Temple's inequality for a Hulthén potential with exponential terms

(a) A particle in three dimensions has H = −∇² + V with V = −4/(e^r − 1) − 2e^(−r) − 16e^(−2r) (ħ²/2m = 1). E₀ is its lowest energy. Enclose E₀ from the mean and variance of H in simple states, with a proved bound on the next level.
(b) As in (a), with V = −4/(e^r − 1) − 4e^(−r) − 16e^(−2r).
(c) As in (a), with V = −4/(e^r − 1) − 10e^(−r) − 16e^(−2r).

Bounds are rounded outwards (lower ones down, upper ones up), ρ is rounded down, and energy variances are rounded up. Gaps and percentages come from the rounded numbers as printed.

(a) The ground state has no node, so work among s states. On u = rψ, with u(0) = 0, H acts as −u″ + Vu. Put z = 1 − e^(−r) ∈ (0, 1), so that z′ = 1 − z and V = −4/z − 14 + 34z − 16z².

Let E₁ be the bottom of the rest of the spectrum in this sector. The Hulthén potential V₀ = −9/z has levels eₙ = −(9 + (n + 1)²)²/(2n + 2)² while (n + 1)² < 9, and a continuum from −9. Since
  z(V − V₀ − 44/5) = 5 − 114z/5 + 34z² − 16z³ = (z − 1/2)²(82/5 − 16z) + (8/5)(z − 3/4)² ≥ 0
min–max gives E₁ ≥ −169/16 + 44/5 = −141/80.

If E₁ ≥ ρ, then (H − E₀)(H − ρ) ≥ 0, so a state of mean energy η < ρ and variance σ² gives Temple's bounds η − σ²/(ρ − η) ≤ E₀ ≤ η. Take ρ = −2.

For u = φ = z e^(−2r), (H + 23)u = (1/z + 34z − 16z²)φ. Averaging over the normalized φ², ⟨zⁿ⁺¹⟩/⟨zⁿ⟩ = (n + 3)/(n + 7), so ⟨1/z²⟩ = 15, ⟨1/z⟩ = 3, ⟨z⟩ = 3/7, ⟨z²⟩ = 3/14, ⟨z³⟩ = 5/42 and ⟨z⁴⟩ = 1/14. Then
  (u, (H + 23)u) = ⟨1/z + 34z − 16z²⟩ = 3 + 102/7 − 24/7 = 99/7
  ‖(H + 23)u‖² = ⟨1/z² + 68 − 32z + 1156z² − 1088z³ + 256z⁴⟩ = 15 + 68 − 96/7 + 1734/7 − 2720/21 + 128/7 = 4321/21
so η = −23 + 99/7 = −62/7 and σ² = 4321/21 − (99/7)² = 844/147. Thus E₀ ≥ −62/7 − (844/147)/(−2 + 62/7) = −349/36 > −9.70.

So −9.70 ≤ E₀ ≤ −8.85, a gap of 9.2% of the binding energy. Numerically (uncertified) E₀ ≈ −9.259. On the same scale the lower bound misses it by 4.8%, and the upper by 4.4%. By Eckart's inequality this state has a squared overlap of at least (ρ − η)/(ρ − E₀) ≥ (48/7)/(−2 + 9.7) ≥ 0.89 with the true one.

(b) Put z = 1 − e^(−r) ∈ (0, 1), so that z′ = 1 − z and V = −4/z − 16 + 36z − 16z².

The Hulthén potential V₀ = −9/z has levels eₙ = −(9 + (n + 1)²)²/(2n + 2)² while (n + 1)² < 9, and a continuum from −9. Since
  z(V − V₀ − 8) = 5 − 24z + 36z² − 16z³ = (z − 1/2)²(20 − 16z) ≥ 0
min–max gives E₁ ≥ −169/16 + 8 = −41/16.

Take ρ = −41/16.

For u = φ = z e^(−2r), (H + 25)u = (1/z + 36z − 16z²)φ. Averaging over the normalized φ², ⟨zⁿ⁺¹⟩/⟨zⁿ⟩ = (n + 3)/(n + 7), so ⟨1/z²⟩ = 15, ⟨1/z⟩ = 3, ⟨z⟩ = 3/7, ⟨z²⟩ = 3/14, ⟨z³⟩ = 5/42 and ⟨z⁴⟩ = 1/14. Then
  (u, (H + 25)u) = ⟨1/z + 36z − 16z²⟩ = 3 + 108/7 − 24/7 = 15
  ‖(H + 25)u‖² = ⟨1/z² + 72 − 32z + 1296z² − 1152z³ + 256z⁴⟩ = 15 + 72 − 96/7 + 1944/7 − 960/7 + 128/7 = 1625/7
so η = −25 + 15 = −10 and σ² = 1625/7 − 15² = 50/7. Thus E₀ ≥ −10 − (50/7)/(−41/16 + 10) = −9130/833 > −10.96039.

For u = (1 + 2z + z²)φ with φ = z e^(−7r/2), (H + 11)u = (3/4 − 5z/2 + 35z²/4 + 4z³ − 16z⁴)φ. Averaging over the normalized φ², ⟨zⁿ⁺¹⟩/⟨zⁿ⟩ = (n + 3)/(n + 10), so ⟨z⟩ = 3/10, ⟨z²⟩ = 6/55, ⟨z³⟩ = 1/22, ⟨z⁴⟩ = 3/143, ⟨z⁵⟩ = 3/286, ⟨z⁶⟩ = 4/715, ⟨z⁷⟩ = 9/2860 and ⟨z⁸⟩ = 9/4862. Then
  ‖u‖² = ⟨1 + 4z + 6z² + 4z³ + z⁴⟩ = 1 + 6/5 + 36/55 + 2/11 + 3/143 = 2186/715
  (u, (H + 11)u) = ⟨3/4 − z + 9z²/2 + 19z³ + 3z⁴/4 − 28z⁵ − 16z⁶⟩ = 3/4 − 3/10 + 27/55 + 19/22 + 9/572 − 42/143 − 64/715 = 411/286
  ‖(H + 11)u‖² = ⟨9/16 − 15z/4 + 155z²/8 − 151z³/4 + 521z⁴/16 + 150z⁵ − 264z⁶ − 128z⁷ + 256z⁸⟩ = 9/16 − 9/8 + 93/44 − 151/88 + 1563/2288 + 225/143 − 96/65 − 288/715 + 1152/2431 = 66701/97240
so η = −11 + (411/286)/(2186/715) = −46037/4372 and σ² = (66701/97240)/(2186/715) − (2055/4372)² < 0.00343. Thus E₀ ≥ −46037/4372 − 0.00343/(−41/16 + 46037/4372) > −10.53040.

So −10.53040 ≤ E₀ ≤ −10.52996, a gap of 0.0042% of the binding energy. Numerically (uncertified) E₀ ≈ −10.530152. On the same scale the lower bounds −10.96039 and −10.53040 miss it by 4.1% and 0.0024%, and the upper bounds −10.00000 and −10.52996 by 5.0% and 0.0018%. By Eckart's inequality the last state has a squared overlap of at least (ρ − η)/(ρ − E₀) ≥ (139335/17488)/(−41/16 + 10.5304) ≥ 0.999945 with the true one.

(c) Put z = 1 − e^(−r) ∈ (0, 1), so that z′ = 1 − z and V = −4/z − 22 + 42z − 16z².

The Hulthén potential V₀ = −11/z has levels eₙ = −(11 + (n + 1)²)²/(2n + 2)² while (n + 1)² < 11, and a continuum from −11. Since
  z(V − V₀ − 44/5) = 7 − 154z/5 + 42z² − 16z³ = (z − 1/2)²(122/5 − 16z) + (8/5)(z − 3/4)² ≥ 0
min–max gives E₁ ≥ −225/16 + 44/5 = −421/80.

Take ρ = −11/2.

For u = φ = z e^(−2r), (H + 31)u = (1/z + 42z − 16z²)φ. Averaging over the normalized φ², ⟨zⁿ⁺¹⟩/⟨zⁿ⟩ = (n + 3)/(n + 7), so ⟨1/z²⟩ = 15, ⟨1/z⟩ = 3, ⟨z⟩ = 3/7, ⟨z²⟩ = 3/14, ⟨z³⟩ = 5/42 and ⟨z⁴⟩ = 1/14. Then
  (u, (H + 31)u) = ⟨1/z + 42z − 16z²⟩ = 3 + 18 − 24/7 = 123/7
  ‖(H + 31)u‖² = ⟨1/z² + 84 − 32z + 1764z² − 1344z³ + 256z⁴⟩ = 15 + 84 − 96/7 + 378 − 160 + 128/7 = 2251/7
so η = −31 + 123/7 = −94/7 and σ² = 2251/7 − (123/7)² = 628/49. Thus E₀ ≥ −94/7 − (628/49)/(−11/2 + 94/7) = −1670/111 > −15.046.

For u = (1 + 2z)φ with φ = z e^(−7r/2), (H + 14)u = (15/4 − 69z/2 + 68z² − 32z³)φ. Averaging over the normalized φ², ⟨zⁿ⁺¹⟩/⟨zⁿ⟩ = (n + 3)/(n + 10), so ⟨z⟩ = 3/10, ⟨z²⟩ = 6/55, ⟨z³⟩ = 1/22, ⟨z⁴⟩ = 3/143, ⟨z⁵⟩ = 3/286 and ⟨z⁶⟩ = 4/715. Then
  ‖u‖² = ⟨1 + 4z + 4z²⟩ = 1 + 6/5 + 24/55 = 29/11
  (u, (H + 14)u) = ⟨15/4 − 27z − z² + 104z³ − 64z⁴⟩ = 15/4 − 81/10 − 6/55 + 52/11 − 192/143 = −3073/2860
  ‖(H + 14)u‖² = ⟨225/16 − 1035z/4 + 6801z²/4 − 4932z³ + 6832z⁴ − 4352z⁵ + 1024z⁶⟩ = 225/16 − 621/8 + 20403/110 − 2466/11 + 20496/143 − 6528/143 + 4096/715 = 13093/11440
so η = −14 + (−3073/2860)/(29/11) = −108633/7540 and σ² = (13093/11440)/(29/11) − (3073/7540)² < 0.269. Thus E₀ ≥ −108633/7540 − 0.269/(−11/2 + 108633/7540) > −14.438.

So −14.438 ≤ E₀ ≤ −14.407, a gap of 0.22% of the binding energy. Numerically (uncertified) E₀ ≈ −14.4149. On the same scale the lower bounds −15.046 and −14.438 miss it by 4.4% and 0.16%, and the upper bounds −13.428 and −14.407 by 6.8% and 0.055%. By Eckart's inequality the last state has a squared overlap of at least (ρ − η)/(ρ − E₀) ≥ (67163/7540)/(−11/2 + 14.438) ≥ 0.9965 with the true one.